The spinless Salpeter equation for a particle of mass 0.5 in a rounded cone

In the continuum in three dimensions (ħ = c = 1), H = √(p² + 0.25) + V(r), with V = 25√(1 + r²). Bound the lowest level E for ℓ = 0, 1 and 3. Gaps are relative to the kinetic energy, without the rest mass.

Bounds are rounded outwards (lower ones down, upper ones up). Gaps and other percentages come from the printed numbers.

Two local substitutes for the root give lower bounds. One is Herbst's inequality, which in the sector ℓ is |p| ≥ C/r with C = 2Γ(ℓ/2 + 1)²/Γ(ℓ/2 + ½)². It's applied after √(p² + 0.25) ≥ s|p| + 0.5√(1 − s²) for any s in [0, 1]. The other uses that the square root is operator monotone: for any φ(r), 0.25 + p² ≥ M = 0.25 + φ′ + (2ℓ + 2)φ/r − φ², so H ≥ V + √M if M ≥ 0. From above, the root lies below each tangent (0.25 + p² + μ²)/(2μ), which gives a Schrödinger operator, and Ritz's method can take it exactly in momentum space. All bounds are proved in interval arithmetic. Brackets show the gap to the best bound on the other side.

For ℓ = 0, where the kinetic energy is about 3.04 (uncertified):
- With C = 2/π and s = 0.98, V + 0.98C/r ≥ 28.179, with its minimum at r ≈ 0.30, and the mass adds about 0.099, so E ≥ 28.27 (69%).
- φ = 1.7r/(0.25 + r²) gives M = 0.25 + 5.1/(0.25 + r²) − 6.29r²/(0.25 + r²)² and E ≥ 29.30 (35%), tightest at r ≈ 0.27.
- φ = 2.3r/(0.25 + r²) − 1.5r e^(−r) gives M = 0.25 + 6.9/(0.25 + r²) − 4.5e^(−r) + 1.5r e^(−r) − 9.89r²/(0.25 + r²)² + 6.9r²e^(−r)/(0.25 + r²) − 2.25r²e^(−2r) and E ≥ 29.42 (31%), tightest at r ≈ 0.32.
- The best φ solves a Klein–Gordon problem: a validated node count shows 0.25 + p² ≥ max(29.81 − V, 0)², so E ≥ 29.81 (18%).
- The nonrelativistic tangent μ = 0.5 adds 0.5 to the level of p² + V, at most 34.863, so E ≤ 35.37 (183%).
- The tangent μ = 3.7 adds about 1.884 to the level of p²/7.4 + V, at most 28.785, so E ≤ 30.67 (28%).
- The radial function e^(−4.3r) has ⟨V⟩ ≈ 26.871 and ⟨p²⟩ = 18.49, so Jensen's inequality would put its kinetic term below 4.329. Its momentum density, ∝ p²/(p² + 18.49)⁴, gives about 3.698, so E ≤ 30.57 (25%).
- Polynomials of 4, 6 and 8 terms times e^(−8r) give E ≤ 30.3650, 30.3639 and 30.3639 (1.2 s).
So 29.81 ≤ E ≤ 30.3639, a gap of 18%. The last Ritz step gained under 0.1% of that.

For ℓ = 1, where the kinetic energy is about 4.50 (uncertified):
- With C = π/2 and s = 1, V + C/r ≥ 30.85, with its minimum at r ≈ 0.41, so E ≥ 30.85 (40%).
- φ = 20r e^(−2r) gives M = 0.25 + 100e^(−2r) − 40r e^(−2r) − 400r²e^(−4r) and E ≥ 31.90 (17%), tightest at r ≈ 0.44.
- The best φ gives E ≥ 32.38 (5.9%).
- The nonrelativistic tangent μ = 0.5 adds 0.5 to the level of p² + V, at most 41.023, so E ≤ 41.53 (203%).
- The tangent μ = 5.2 adds about 2.624 to the level of p²/10.4 + V, at most 30.292, so E ≤ 32.92 (12%).
- The radial function r e^(−5.6r) has ⟨V⟩ ≈ 27.733 and ⟨p²⟩ = 31.36, so Jensen's inequality would put its kinetic term below 5.623. Its momentum density, ∝ p⁴/(p² + 31.36)⁶, gives about 5.100, so E ≤ 32.84 (10%).
- Polynomials of 4, 6 and 8 terms times r e^(−8r) give E ≤ 32.6503, 32.6470 and 32.6467 (1.2 s).
So 32.38 ≤ E ≤ 32.6467, a gap of 5.9%. The last Ritz step gained 0.11% of that.

For ℓ = 3, where the kinetic energy is about 6.89 (uncertified):
- With C = 9π/8 and s = 1, V + C/r ≥ 34.956, with its minimum at r ≈ 0.54, so E ≥ 34.95 (21%).
- φ = 7r/(0.25 + r²) gives M = 0.25 + 63/(0.25 + r²) − 63r²/(0.25 + r²)² and E ≥ 35.67 (10%), tightest at r ≈ 0.60.
- φ = 7r/(0.25 + r²) − 15r e^(−5r) gives M = 0.25 + 63/(0.25 + r²) − 63r²/(0.25 + r²)² − 135e^(−5r) + 75r e^(−5r) + 210r²e^(−5r)/(0.25 + r²) − 225r²e^(−10r) and E ≥ 35.78 (8.8%), tightest at r ≈ 0 and 0.58.
- The best φ gives E ≥ 36.305 (1.2%).
- The nonrelativistic tangent μ = 0.5 adds 0.5 to the level of p² + V, at most 52.5402, so E ≤ 53.041 (243%).
- The tangent μ = 7.5 adds about 3.7667 to the level of p²/15 + V, at most 32.8494, so E ≤ 36.617 (4.5%).
- The radial function r³ e^(−7.9r) has ⟨V⟩ ≈ 29.0534 and ⟨p²⟩ = 62.41, so Jensen's inequality would put its kinetic term below 7.9159. Its momentum density, ∝ p⁸/(p² + 62.41)¹⁰, gives about 7.4926, so E ≤ 36.546 (3.5%).
- Polynomials of 4, 6 and 8 terms times r³ e^(−12r) give E ≤ 36.39149, 36.38940 and 36.38930 (1.3 s).
So 36.305 ≤ E ≤ 36.38930, a gap of 1.2%. The last Ritz step gained 0.12% of that.

The step from ℓ = 0 to ℓ = 1 is therefore between 2.01 and 2.84.